Frustrating spins 3/2 and 7/2 on a 6-site fragment of the face-centred cubic lattice

Sites 1, 2, 4, 6 have spin s = 3/2; sites 3, 5 have spin s = 7/2. H = Σ J Sᵢ·Sⱼ over 8 bonds:
J = 2 on 1–2, 2–4, 2–6
J = 1 on 2–3, 2–5
J = x on 1–3, 3–6, 5–6
As x rises from 0, bound the first point x* at which the ground state's total spin changes.

Bounds are rounded outwards (lower ones down, upper ones up), and the intercepts and slopes of the states' lines are rounded up. Percentages come from the printed bounds.

Write H = A + xB. For x ≤ 0, Lieb–Mattis applies to the sublattices {1,3,4,5,6} and {2}, of spins 3×3/2 + 2×7/2 = 23/2 and 3/2, so S = 10. Let E be the lowest energy with S = 10, and F that of the other 13 sectors. Certified diagonalization (0.1 s) gives, at x = 0:
S | multiplets | energy ≥ | slope ⟨B⟩ ≤
6 | 190 | −20.611 | 6.683
7 | 150 | −22.024 | 8.924
8 | 106 | −23.450 | 11.168
9 | 66 | −24.886 | 13.415
10 | 35 | −26.330 | 15.663
11 | 15 | −11.139 | 15.623
12 | 5 | 5.622 | 15.648
13 | 1 | 23.999 | 15.751
The 6 sectors left out have energy ≥ −19.215.

Split B into solvable pieces, with S(…) summing spins:
  S₆·S(3,5) ≥ −(3/2)×(7 + 1) = −12
  S₁·S₃ ≥ −(3/2)×(7/2 + 1) = −6.75
So B ≥ −12 − 6.75 = −18.75. By Weyl, F ≥ −24.886 − 18.75x while E's state at x = 0 gives E ≤ −26.329 + 15.663x, so x* ≥ 1.443/34.413 ≥ 0.0419.

E and F are concave, so they lie above their chords and below their states' lines ⟨A⟩ + x⟨B⟩. The spin holds while one of E's lines is under F's chords, and has changed once one of F's lines is under E's chords. A coarse scan first finds the spin changed at x = 0.5, so start there.
x = 0.5: E ≥ −18.515 with line −26.308 + 15.588x, and F ≥ −22.525 (S = 6) with line −16.948 − 11.151x.
  −26.329 + 15.663x minus F's chord is −1.443 at 0 and 4.0275 at 0.5, so x* ≥ 0.5×1.443/5.4705 ≥ 0.13.
  −16.948 − 11.151x minus E's chord is 9.382 at 0 and −4.0085 at 0.5, so x* ≤ 0.5×9.382/13.3905 ≤ 0.36.
x = 0.2: E ≥ −23.2 with line −26.327 + 15.641x, and F ≥ −22.624 (S = 9) with line −24.203 + 7.9x.
  [0, 0.2] is safe: at worst, at 0.2, −23.198 < −22.624.
  −26.327 + 15.641x minus F's chord is −0.5748 at 0.2 and 4.0185 at 0.5, so x* ≥ 0.2 + 0.3×0.5748/4.5933 ≥ 0.237.
  −24.203 + 7.9x minus E's chord is 0.577 at 0.2 and −1.738 at 0.5, so x* ≤ 0.2 + 0.3×0.577/2.315 ≤ 0.275.
x = 0.3: E ≥ −21.637 with line −26.324 + 15.627x, and F ≥ −21.883 (S = 9) with line −24.021 + 7.131x.
  −26.324 + 15.627x minus F's chord is −0.5746 at 0.2 and 0.2471 at 0.3, so x* ≥ 0.2 + 0.1×0.5746/0.8217 ≥ 0.2699.
  −24.021 + 7.131x minus E's chord is 0.6052 at 0.2 and −0.2447 at 0.3, so x* ≤ 0.2 + 0.1×0.6052/0.8499 ≤ 0.2713.
x = 0.2706: E ≥ −22.0957 with line −26.3253 + 15.6308x, and F ≥ −22.0941 (S = 9) with line −24.0548 + 7.246x.
  [0.2, 0.2706] is safe: at worst, at 0.2706, −22.0956 < −22.0941.
  −26.3253 + 15.6308x minus F's chord is −0.00150552 at 0.2706 and 0.24694 at 0.3, so x* ≥ 0.2706 + 0.0294×0.00150552/0.24844552 ≥ 0.2707.
  −24.0548 + 7.246x minus E's chord is 0.0016676 at 0.2706 and −0.244 at 0.3, so x* ≤ 0.2706 + 0.0294×0.0016676/0.2456676 ≤ 0.2708.

So 0.2707 ≤ x* ≤ 0.2708. The width is 0.037% of the lower end, and Weyl's bound reached 15% of that end. Classical spins start to cant near 0.270. Further diagonalization finds a ground state with S = 9 at x = 0.272; S = 6 at x = 0.5; S = 5 at x = 1; S = 4 at x = 1.5, 2, 3, 5 and 10.